A Landau-level droplet of nine bosons at L = 39 with Coulomb repulsion: bounds from smaller clusters

Nine bosons in the plane are restricted to one Landau level, with orbitals of angular momentum 0, 1, 2, … and total angular momentum L = 39, which leaves 11,648 states. A pair of relative angular momentum m (even) has the energy V_m = (2m − 1)!!/(2m)!!, which is 1/r in the lowest level, scaled. Bound the least interaction energy E.

Bounds are rounded outwards (lower ones down, upper ones up), the certificate's constant down, and the first term of each S(x) up. Gaps come from the printed numbers.

The energy is Σ V_m n_m, where n_m ≥ 0 is the mean number of pairs with that m, so conditions on the n_m bound it from below. The m of the 36 pairs sum to 9/2 times the part of L that isn't in the centre of mass, so Σ m n_m ≤ 9·39/2 = 175.5, a mean m ≤ 39/8. The optimum, on the convex hull of V_m, is n₄ = 20.25 and n₆ = 15.75, with V₄ = 35/128 and V₆ = 231/1024, so E ≥ 20.25·(35/128) + 15.75·(231/1024) → 9.09.

The guiding-centre structure factor at wave number √x is a mean square. Averaged over directions, that says S(x) = 4.5 exp(x/2) + Σ n_m L_m(x) ≥ 0, with Laguerre's L_m. With the first term rounded up, that optimum has S(0.7) ≈ 6.39 + 20.25·(−0.549) + 15.75·(−0.527) ≈ −13.0. Imposing it at 19 points up to x = 5 gives 11.15, at n₀ ≈ 0.978, n₂ ≈ 18.35, n₆ ≈ 5.37, n₈ ≈ 7.94, n₁₂ ≈ 2.03 and n₁₄ ≈ 1.34 (rounded afterwards). The rounded certificate is V_m ≥ 0.578 − 0.0372 m + 0.289 L_m(0.7) + 0.066 L_m(0.8) + 0.0588 L_m(2) + 0.00783 L_m(2.5) for m = 0, 2, …, 38, so E ≥ 36·0.578 − 0.0372·175.5 − 0.289·6.39 − 0.066·6.72 − 0.0588·12.24 − 0.00783·15.71 ≥ 11.14. The unrounded certificate, which isn't printed, proves the stronger 11.15.

Clusters give another bound. Let e_k(M) be the least energy of k particles with angular momentum M. Any k of the nine have the same energy per pair as the whole, and a mean internal M ≤ 39(k − 1)/8, so the lower convex hull of e_k over all M ≤ 39 bounds that energy. Only M near the mean are listed, but the hull also takes in the others, bounded by diagonalization or by the hull for k − 1.
k = 3, mean M ≤ 39/4: for M = 5 to 14, e₃ ≥ 1.5395, 0.9897, 0.9897, 0.9259, 0.8102, 0.8102, 0.7854, 0.6984, 0.6984, 0.6811. The hull rests on M = 9 and 12, so E ≥ (36/3)·[(3/4)·0.8102 + (1/4)·0.6984] ≥ 9.38.
k = 4, mean M ≤ 117/8: for M = 10 to 19, e₄ ≥ 2.3707, 2.3125, 1.8092, 1.8092, 1.7522, 1.672, 1.569, 1.569, 1.5241, 1.4919. The hull rests on M = 12 and 16, so E ≥ (36/6)·[(11/32)·1.8092 + (21/32)·1.569] ≥ 9.90.
k = 5, mean M ≤ 39/2: for M = 15 to 24, e₅ ≥ 3.4908, 3.4728, 3.4164, 3.3452, 3.2743, 2.8069, 2.8069, 2.7548, 2.6842, 2.5985. The hull rests on M = 15 and 20, so E ≥ (36/10)·[(1/10)·3.4908 + (9/10)·2.8069] ≥ 10.35.

From above, the best single configuration, in the orbitals 1⁴ 7⁵ (exponents are occupations), has n₀, n₂, …, n₁₄ ≈ 6.34, 12.88, 0.92, 9.60, 2.10, 0.92, 1.13, 2.09 and, from all its unrounded n_m, E ≤ 14.67. Diagonalization gives 3.23, 12.74, 5.28, 5.73, 3.55, 2.05, 1.82, 1.10 and E ≤ 12.33.
bound | largest matrix | E ≥ | gap/12.33 | time
pairs | 1 | 9.09 | 26% | –
pairs and S(x) | 1 | 11.15 | 9.6% | 20 ms
k = 3 | 24 | 9.38 | 24% | 10 ms
k = 4 | 108 | 9.90 | 20% | 20 ms
k = 5 | 674 | 10.35 | 16% | 0.3 s

For L = 36 to 41, the best of these methods, rerun at each L (reaching k = 5, 6, 6, 5, 5 and 5, with clusters capped at 1,600 states), put E in [11.71, 13.00], [11.57, 12.70], [11.36, 12.59], [11.15, 12.33], [10.98, 12.23], [10.82, 12.13].